A particle in a wavy disc with the harmonics 3 and 6

A hard wall follows (ρ cos t, ρ sin t), with ρ = 1 + 0.1 cos 3t − 0.02 cos 6t. Bound the lowest eigenvalue λ of the continuum −∇² inside.

Bounds, including those on the sums u and v, are rounded outwards (lower ones down, upper ones up). Percentages come from the printed bounds.

The area is 1.0052π, so Faber–Krahn gives λ ≥ 5.753. In polar coordinates, these two sums solve −∇²ψ = k²ψ exactly, for k = 2.42 and 2.47:

u = J₀(2.42r) + 0.68 J₃(2.42r) cos 3θ − 13 J₆(2.42r) cos 6θ + 830 J₉(2.42r) cos 9θ
v = J₀(2.47r) + 0.68 J₃(2.47r) cos 3θ − 11 J₆(2.47r) cos 6θ + 690 J₉(2.47r) cos 9θ

Along the part of the wall that symmetry doesn't repeat, with each term rounded to four decimals and left out if that gives zero:

t | r | u on the wall | v on the wall
0° | 1.080 | −0.1032 + 0.1617 − 0.0702 + 0.0214 = 0.0097 | −0.1280 + 0.1686 − 0.0664 + 0.0212 = −0.0046
10° | 1.077 | −0.0993 + 0.1392 − 0.0345 = 0.0054 | −0.1242 + 0.1451 − 0.0327 = −0.0118
20° | 1.060 | −0.0803 + 0.0778 + 0.0317 − 0.0182 = 0.0110 | −0.1053 + 0.0812 + 0.0300 − 0.0181 = −0.0122
30° | 1.020 | −0.0326 + 0.0512 = 0.0186 | −0.0580 + 0.0485 = −0.0095
40° | 0.960 | 0.0431 − 0.0626 + 0.0182 + 0.0077 = 0.0064 | 0.0176 − 0.0656 + 0.0173 + 0.0076 = −0.0231
50° | 0.903 | 0.1180 − 0.0942 − 0.0130 = 0.0108 | 0.0930 − 0.0988 − 0.0123 = −0.0181
60° | 0.880 | 0.1498 − 0.1022 − 0.0223 − 0.0036 = 0.0217 | 0.1251 − 0.1073 − 0.0212 − 0.0036 = −0.0070

A fine grid with a bound on the second derivative proves u ≥ 0.0047 and v ≤ −0.0045 on the whole wall. As v(0) = 1, a nodal domain of v lies inside, so λ ≤ 2.47² = 6.1009. If u were negative somewhere inside, that nodal domain would have the level 2.42², and so by Faber–Krahn an area of at least 0.9874π. For r ≤ 0.15, |Jₘ(x)| ≤ (x/2)ᵐ/m! gives u ≥ J₀(0.363) − 0.001 > 0. The remaining area 0.9827π is too small. So u is positive, and by Barta λ ≥ 2.42² = 5.8564. Linear programs for the coefficients, which must leave a margin for the gaps in the grid, give:

highest order | lower | upper | gap/upper | time
0 | 4.95 | 7.47 | 34% | 0.2 s
3 | 5.55 | 6.38 | 13% | 0.3 s
6 | 5.82 | 6.11 | 4.7% | 0.3 s
12 | 5.935 | 5.999 | 1.1% | 0.5 s
21 | 5.961 | 5.973 | 0.20% | 0.7 s
33 | 5.9658 | 5.9682 | 0.040% | 1.0 s

The best lower bound, 5.9658, beats Faber–Krahn by 3.7%.